Lower bounds from spin-reflection positivity for an acyclic C₁₀H₁₂ non-Kekulé diradical in the Hubbard model

The molecule is C₁₀H₁₂, with the SMILES [CH2]C(=C)C(=C)C=C([CH2])C=C. Its 10 carbons, numbered in that order, have one π orbital each, and the nine bonds are 1–2–3, 4–5, 6–7–8, 9–10, 2–4, 4–6 and 7–9. The Hamiltonian is H = −t Σ hᵢⱼ + U Σ nᵢ↑nᵢ↓, where hᵢⱼ = Σσ (c†ᵢσ cⱼσ + h.c.) hops along a bond. Here t = 1 and U = 1, so energies are in units of t.

E(M) is the lowest energy of this finite lattice model with 10 π electrons and Sᶻ = M, that is, with total spin at least M. We certify these energies and the spin gap.

Bounds are rounded outwards (lower ones down, upper ones up), unless marked ≈. Differences and percentages come from the printed numbers, and errors marked < are rounded up.

Atoms 1, 3, 4, 7 and 10 form one sublattice, against five in the other, and we start from half the difference, M = 0. Exchange particles and holes for the down spins, with a sign on one sublattice. A state becomes a 252×252 matrix W, indexed by the occupations a of five up electrons and b of five down holes. H acts as L(W) = TW + WT + D∘W, where T is the spinless hopping, ∘ multiplies entries, and D(a, b) = 5 − a·b. The cross term is minus a Gram matrix.

Replacing a Hermitian W by |W| can't raise that term and changes no other, so some lowest state has W₀ ⪰ 0 (Lieb). If W ≻ 0 and L(W) ⪰ eW, then E(0) tr(W₀W) = tr(W₀L(W)) ≥ e tr(W₀W). This matrix form of Barta's bound needs only 252×252 factorizations for 63,504 amplitudes. The Hückel levels are ±2.136, ±1.732, ±1, ±0.662 and 0 (twice). W = 1 has L(W) = 2T, so the lowest five give e ≈ 2×(−5.530) = −11.060. The best determinant found gives −8.81096 and a converged Lanczos vector −8.99103. Errors below are measured from the latter, as shares of the correlation energy between the two, 0.18007.

The matrix exp(−βT) is a projected spin-density-wave state, and multiplying its entries by exp(−gD), a Gutzwiller factor, keeps it positive. With tr W² = 1 and δ = 10⁻⁷ added to the diagonal, the largest e and the Rayleigh quotient bracket E(0) (a dash is below −100):

β | g = 0 | g = 0.05 | g = 0.1 | g = 0.2 | g = 0.3
0.3 | [−9.94, −4.9] | [−9.98, −4.8] | [−10.1, −4.6] | [−10.1, −4.2] | [−10.2, −3.9]
0.5 | [−9.56, −6.8] | [−9.60, −6.7] | [−9.64, −6.5] | [−9.72, −6.1] | [−9.80, −5.8]
0.7 | [−9.36, −7.8] | [−9.38, −7.7] | [−9.41, −7.6] | [−9.49, −7.3] | [−9.58, −7.0]
1.5 | [–, −8.77] | [−29, −8.80] | [−13.1, −8.81] | [−9.14, −8.77] | [−9.21, −8.64]
3 | [–, −8.81] | [−48, −8.87] | [−24, −8.928] | [−14.5, −8.963] | [−13.2, −8.917]
10 | [–, −8.76] | [−95, −8.84] | [−77, −8.899] | [−53, −8.950] | [−40, −8.919]

The best lower bound here, at β = 1.5 and g = 0.2, errs by 83%, and the best upper bound, at β = 3 and g = 0.2, by 16%. The latter state's own lower bound is worse than that of W = 1. Lanczos vectors grown from W = 1 needn't be positive, so δ is tuned for their lower bounds.

steps | least eigenvalue of W | δ | E(0) ≥ | error | E(0) ≤ | error
4 | −0.04 | 0.1 | −9.76 | 427% | −7.500 | 828%
8 | −0.009 | 0.03 | −9.29 | 166% | −8.894 | 54%
12 | −0.001 | 0.03 | −9.30 | 172% | −8.9878 | 1.8%
16 | −2×10⁻⁴ | 0.003 | −9.10 | 61% | −8.99090 | 0.072%
24 | −3×10⁻⁶ | 10⁻⁴ | −8.9943 | 1.8% | −8.99103 | <0.006%

After 67 Lanczos steps, W's eigenvalues begin 0.687, 0.687, 0.100, 0.100 and 0.082. With δ = 10⁻⁷ it proves −8.99104 ≤ E(0) ≤ −8.99103, in 0.4 s. Other sectors go the same way.

M | size of W | free electrons | E(M) ≥ | E(M) ≤ | E(M) − E(M − 1)
0 | 252 | −11.060 | −8.9911 | −8.9910 | –
1 | 210 | −11.060 | −8.9781 | −8.9780 | [0.0129, 0.0131]
2 | 120 | −9.736 | −7.9317 | −7.9316 | [1.0463, 1.0465]
3 | 45 | −7.736 | −6.3740 | −6.3739 | [1.5576, 1.5578]
4 | 10 | −4.272 | −3.4881 | −3.4880 | [2.8858, 2.8860]
5 | 1 | 0.000 | 0.0000 | 0.0000 | [3.4880, 3.4881]

So the ground state is a singlet, and the lowest state of higher spin is 0.0129 to 0.0131 above it, against 0.000 for free electrons.